Two unequal rooms joined by three doors

The hard box 0 < x < 7, 0 < y < 6 has a thin hard wall at x = 5, open for 0 < y < 1, 2 < y < 3 and 5 < y < 6. Bound the lowest levels of the continuum −∇².

Bounds, including those on the lowest level's shift, are rounded outwards (lower ones down, upper ones up). Gaps, percentages and the shift come from the printed numbers.

Without the wall, the first levels are 85π²/1764 = 0.4756 and 193π²/1764 = 1.080. With the doors shut, the first is 61π²/900 = 0.6689399. At energy E, the mode sin qy with q = mπ/6 has κ = √(q² − E), and with unit value at the wall and zero at both ends, its slope drops there by D = κ(coth 5κ + coth 2κ).

Weinstein's method lowers the levels by relaxing ψ = 0 on the wall to the single condition ∫gψ dy = 0. Take g = 5 on (1, 1.25), 4 on (1.25, 1.75), 10 on (1.75, 2), 12 on (3, 3.25), 4 on (3.25, 4.75) and 4 on (4.75, 5), so that G = ∫g sin qy dy = [5 cos(q) − cos(5q/4) + 6 cos(7q/4) − 10 cos(2q) + 12 cos(3q) − 8 cos(13q/4) − 4 cos(5q)]/q. At E = 0.655:

m | κ | D | G | G²/D ≤
1 | 0.61713i | −10.80 | 12.792 | −15.15
2 | 0.6645 | 1.431 | −0.558 | 0.22
3 | 1.3463 | 2.705 | 1.132 | 0.48
4 | 1.9317 | 3.865 | 2.503 | 1.63
5 | 2.490 | 4.980 | −2.947 | 1.75
6 | 3.0356 | 6.071 | −3.945 | 2.57
7 | 3.5747 | 7.149 | −3.564 | 1.78
8 | 4.110 | 8.220 | 3.581 | 1.57
9 | 4.6424 | 9.285 | 3.007 | 0.98
10 | 5.173 | 10.35 | −2.137 | 0.45

The later terms add at most 3.19, for a total of at most −0.53. A negative total means that the constraint removes the one level below E, so λ₁ ≥ 0.655. From above, let ψ solve −∇²ψ = Eψ in each room. Across the doors it is piecewise linear, with 0 at the ends and 1 at 0.5, 6 at 2.5 and 1 at 5.5. Its transform is F = [4 sin(q/2) − 2 sin(q) − 12 sin(2q) + 24 sin(5q/2) − 12 sin(3q) − 2 sin(5q) + 4 sin(11q/2)]/q². At E = 0.661:

m | κ | D | F | F²D ≤
1 | 0.621968i | −19.37 | 3.139 | −190.8
2 | 0.6600 | 1.423 | 1.466 | 3.1
3 | 1.34402 | 2.701 | −1.343 | 4.9
4 | 1.930 | 3.862 | −2.369 | 21.7
5 | 2.4886 | 4.977 | 1.507 | 11.4
6 | 3.0346 | 6.069 | 2.432 | 35.9
7 | 3.574 | 7.148 | 1.306 | 12.2
8 | 4.109 | 8.218 | −1.777 | 26.0
9 | 4.6417 | 9.283 | −0.870 | 7.1
10 | 5.172 | 10.34 | 0.817 | 7.0

The later terms add at most 55.9, for a total of at most −5.6. This has the sign of ∫|∇ψ|² − Eψ², so λ₁ ≤ 0.661. With several functions of each kind the sums become matrices, whose negative eigenvalues count the levels. The first row below starts afresh, with a constant g on each piece of wall and a single hat function in each door, and later rows subdivide these, most finely near the wall's tips.

functions g, ψ | λ₁ | λ₂ | λ₃ | λ₄ | λ₁'s gap/shift | time
2, 3 | 0.649 to 0.661 | 1.465 to 1.486 | 1.730 to 1.814 | 2.28 to 2.59 | 102% | 0.1 s
10, 7 | 0.6558 to 0.6588 | 1.480 to 1.484 | 1.785 to 1.804 | 2.497 to 2.549 | 26% | 0.1 s
18, 17 | 0.65678 to 0.65753 | 1.481 to 1.483 | 1.791 to 1.797 | 2.514 to 2.528 | 6.4% | 0.3 s
38, 41 | 0.657112 to 0.657170 | 1.482 to 1.483 | 1.793 to 1.795 | 2.520 to 2.522 | 0.49% | 0.7 s

The shift of λ₁ from the shut room is 0.01176 to 0.01183, and the table divides by the first. That is 6.1% of what removing the wall would give, with 50% of it open.